Where Temple's bound loses for ¹A′, ³A′ and ³A″ in BeH₂⁴⁺ (isosceles triangle with apex angle 120°, R = 2 bohr)

Two electrons move in the continuum around fixed nuclei: Be and H(2) are each a distance R from H(1), at an angle of 120°, where R = 2. In atomic units Ĥ = h₁ + h₂ + 1/r₁₂, with h = −∇²/2 − 4/r_Be − 1/r_H(1) − 1/r_H(2). Energies omit the nuclear repulsion, 1/2 + 4/2 + 4/3.464 ≈ 3.655. The point group is Cs, with Be at (0.88, 0, 0), H(1) at (−1.01, −0.65, 0) and H(2) at (−2.52, 0.65, 0). In each of the sectors ¹A′ (totally symmetric), ³A′ and ³A″ (transforming like z), the levels are E₀ ≤ E₁ ≤ …, with each multiplet counted once. How is a trial function's residual spread over kinetic energy, and what does weighting it gain?

Bounds are rounded outwards (lower ones and ρ down, upper ones up), and gaps and percentages come from the printed numbers. Gaps, w and w·m are rounded up, and shares of ‖r‖² down.

Certified lower bounds on the levels of h include −8.791 (1a′), −3.205 (2a′), −2.764 (3a′), −2.755 (1a″), −2.602 (4a′), −1.740 (2a″) and −1.527 (3a″). Their sums bound the levels of Ĥ, as the repulsion is positive. Bazley's projection, 1/r₁₂ ≥ (Q r₁₂ Q)⁻¹ with Q spanned by the pairs of 33 orbitals, restores part of it:

sector | some low configurations without repulsion | Bazley's E₀ ≥ | Bazley's E₁ ≥
¹A′ | (1a′)² −17.582, 1a′ 2a′ −11.996, 1a′ 3a′ −11.555 | −15.393 | −11.280
³A′ | 1a′ 2a′ −11.996, 1a′ 3a′ −11.555, 1a′ 4a′ −11.393 | −11.324 | −10.744
³A″ | 1a′ 1a″ −11.546, 1a′ 2a″ −10.531, 1a′ 3a″ −10.318 | −10.717 | −10.079

For a normalized ψ of K symmetrized correlated Gaussians, λ = ⟨Ĥ⟩ is an upper bound and r = (Ĥ − λ)ψ is the residual. If λ < ρ ≤ E₁, then (Ĥ − E₀)(Ĥ − ρ) ≥ 0, which gives Temple's E₀ ≥ λ − ‖r‖²/(ρ − λ). Even with half its kinetic energy, h is certified to stay above −18.5. So with T the electrons' kinetic energy and any s > 0, Ĥ + c ≥ (T + s)/2 for c = 37 + s/2. Dividing the product by Ĥ + c discounts the residual's short wavelengths, and gives the weighted bound E₀ ≥ λ − μ(ρ + c)/(ρ − λ) for a certified μ ≥ 2⟨r|(T + s)⁻¹|r⟩. Both norms are rounded up far enough to cover the rounding of λ.

Both norms come from m(t) = ⟨r|exp(−tT)|r⟩, in which kinetic energies above about 1/t are damped: ‖r‖² = m(0), and μ must be at least 2∫exp(−st)m(t)dt over t > 0. That integrand is convex, so trapezoids overestimate it, and any μ ≥ Σ w·m will do. The weight w is exp(−st) times the lengths of the intervals beside t, with 2/s for the unbounded one. Each sector's first table has m for several bases, and that sum for the largest, all rounded up. Its second compares some smaller bases' gaps with their error, estimated by the height δ of their λ above the best one.

¹A′ has ρ = −11.28, s = 10 and c = 42:

t | m, K = 8 | m, K = 32 | m, K = 128 | w | w·m
0 | 39.5 | 4.58 | 1.19 | 2.00×10⁻⁷ | 2.38×10⁻⁷
2×10⁻⁷ | not computed | not computed | 0.0975 | 1.00×10⁻⁶ | 9.75×10⁻⁸
1×10⁻⁶ | not computed | not computed | 0.0112 | 4.80×10⁻⁶ | 5.38×10⁻⁸
5×10⁻⁶ | not computed | 0.391 | 0.00225 | 1.90×10⁻⁵ | 4.28×10⁻⁸
2×10⁻⁵ | 21.4 | 0.159 | 0.000869 | 9.50×10⁻⁵ | 8.26×10⁻⁸
0.0001 | 9.27 | 0.0446 | 0.000313 | 0.000480 | 1.51×10⁻⁷
0.0005 | 2.10 | 0.0104 | 0.000122 | 0.00190 | 2.32×10⁻⁷
0.002 | 0.611 | 0.00313 | 4.06×10⁻⁵ | 0.00932 | 3.79×10⁻⁷
0.01 | 0.0996 | 0.000655 | 6.03×10⁻⁶ | 0.0435 | 2.63×10⁻⁷
0.05 | 0.0145 | 0.000113 | 5.01×10⁻⁷ | 0.116 | 5.82×10⁻⁸
0.2 | 0.00246 | 2.07×10⁻⁵ | 5.28×10⁻⁸ | 0.0474 | 2.51×10⁻⁹

The sum is at most 1.61×10⁻⁶. With μ = 1.61×10⁻⁶ and λ = −15.2359535 the gap is 1.61×10⁻⁶·30.72/3.9559535 ≤ 0.0000126, against Temple's 1.19/3.9559535 ≤ 0.301. So E₀ ∈ [−15.2359661, −15.2359535].

K | λ | δ | ‖r‖² | μ | Temple gap/δ | weighted gap/δ
1 | −13.833 | 1.40 | 135 | 2.50 | 38 | 21
2 | −14.898 | 0.338 | 119 | 0.709 | 97 | 18
4 | −15.158 | 0.0780 | 74.9 | 0.175 | 248 | 18

³A′ has ρ = −10.744, s = 10 and c = 42:

t | m, K = 16 | m, K = 64 | m, K = 256 | w | w·m
0 | 17.7 | 3.68 | 1.08 | 1.00×10⁻⁶ | 1.08×10⁻⁶
1×10⁻⁶ | not computed | not computed | 0.0582 | 5.00×10⁻⁶ | 2.91×10⁻⁷
5×10⁻⁶ | not computed | 0.561 | 0.0142 | 1.90×10⁻⁵ | 2.70×10⁻⁷
2×10⁻⁵ | not computed | 0.277 | 0.00437 | 9.50×10⁻⁵ | 4.16×10⁻⁷
0.0001 | 2.95 | 0.101 | 0.00154 | 0.000480 | 7.40×10⁻⁷
0.0005 | 1.27 | 0.0304 | 0.000517 | 0.00190 | 9.83×10⁻⁷
0.002 | 0.598 | 0.0104 | 0.000194 | 0.00932 | 1.81×10⁻⁶
0.01 | 0.138 | 0.00228 | 5.99×10⁻⁵ | 0.0435 | 2.61×10⁻⁶
0.05 | 0.0268 | 0.000416 | 1.19×10⁻⁵ | 0.116 | 1.39×10⁻⁶
0.2 | 0.00456 | 6.73×10⁻⁵ | 1.85×10⁻⁶ | 0.0474 | 8.77×10⁻⁸

The sum is at most 9.68×10⁻⁶. With μ = 9.68×10⁻⁶ and λ = −11.315740 the gap is 9.68×10⁻⁶·31.256/0.571740 ≤ 0.000530, against Temple's 1.08/0.571740 ≤ 1.89. So E₀ ∈ [−11.316270, −11.315740].

K | λ | δ | ‖r‖² | μ | Temple gap/δ | weighted gap/δ
2 | −10.997 | 0.319 | 75.3 | 0.534 | 933 | 207
4 | −11.201 | 0.115 | 53.2 | 0.147 | 1012 | 87
8 | −11.274 | 0.0417 | 25.0 | 0.0482 | 1131 | 68
16 | −11.303 | 0.0127 | 17.7 | 0.0205 | 2493 | 90

³A″ has ρ = −10.079, s = 10 and c = 42:

t | m, K = 16 | m, K = 64 | m, K = 256 | w | w·m
0 | 13.6 | 2.57 | 1.32 | 1.00×10⁻⁶ | 1.32×10⁻⁶
1×10⁻⁶ | not computed | not computed | 0.108 | 5.00×10⁻⁶ | 5.40×10⁻⁷
5×10⁻⁶ | not computed | 0.214 | 0.0175 | 1.90×10⁻⁵ | 3.33×10⁻⁷
2×10⁻⁵ | 4.42 | 0.0879 | 0.00545 | 9.50×10⁻⁵ | 5.18×10⁻⁷
0.0001 | 1.15 | 0.0282 | 0.00213 | 0.000480 | 1.03×10⁻⁶
0.0005 | 0.327 | 0.00803 | 0.000797 | 0.00190 | 1.52×10⁻⁶
0.002 | 0.132 | 0.00322 | 0.000293 | 0.00932 | 2.74×10⁻⁶
0.01 | 0.0294 | 0.000883 | 7.49×10⁻⁵ | 0.0435 | 3.26×10⁻⁶
0.05 | 0.00584 | 0.000162 | 1.49×10⁻⁵ | 0.116 | 1.73×10⁻⁶
0.2 | 0.00141 | 2.61×10⁻⁵ | 2.38×10⁻⁶ | 0.0474 | 1.13×10⁻⁷

The sum is at most 1.32×10⁻⁵. With μ = 1.32×10⁻⁵ and λ = −10.706653 the gap is 1.32×10⁻⁵·31.921/0.627653 ≤ 0.000672, against Temple's 1.32/0.627653 ≤ 2.11. So E₀ ∈ [−10.707325, −10.706653].

K | λ | δ | ‖r‖² | μ | Temple gap/δ | weighted gap/δ
2 | −10.370 | 0.337 | 72.2 | 0.530 | 736 | 173
4 | −10.615 | 0.0917 | 52.1 | 0.153 | 1060 | 99
8 | −10.689 | 0.0177 | 29.7 | 0.0284 | 2751 | 84

At most 2.72 m(t) of ‖r‖² can lie at kinetic energies T < 1/t, so the rest lies higher. That share is shown for the largest basis, using a lower bound on its ‖r‖². The table also gives the factors by which the error and the two norms fall as K grows, and the enclosure's width relative to the ionization energy (the ion's ground energy, from a separate trial function, less this level's upper bound: −8.790 + 15.235 = 6.445 for ¹A′, −8.790 + 11.315 = 2.525 for ³A′, −8.790 + 10.706 = 1.916 for ³A″).

sector | share of ‖r‖² | K | δ falls by | μ by | ‖r‖² by | width | seconds for the largest basis
¹A′ | 1 − 2.72·0.0975/1.18 ≥ 77% at T > 5000000 | 1 → 4 | 18 | 14 | 1.8 | 0.00020% | 5.8
³A′ | 1 − 2.72·0.0582/1.07 ≥ 85% at T > 1000000 | 4 → 16 | 9.1 | 7.2 | 3.0 | 0.021% | 20
³A″ | 1 − 2.72·0.108/1.30 ≥ 77% at T > 1000000 | 2 → 8 | 19 | 19 | 2.4 | 0.035% | 35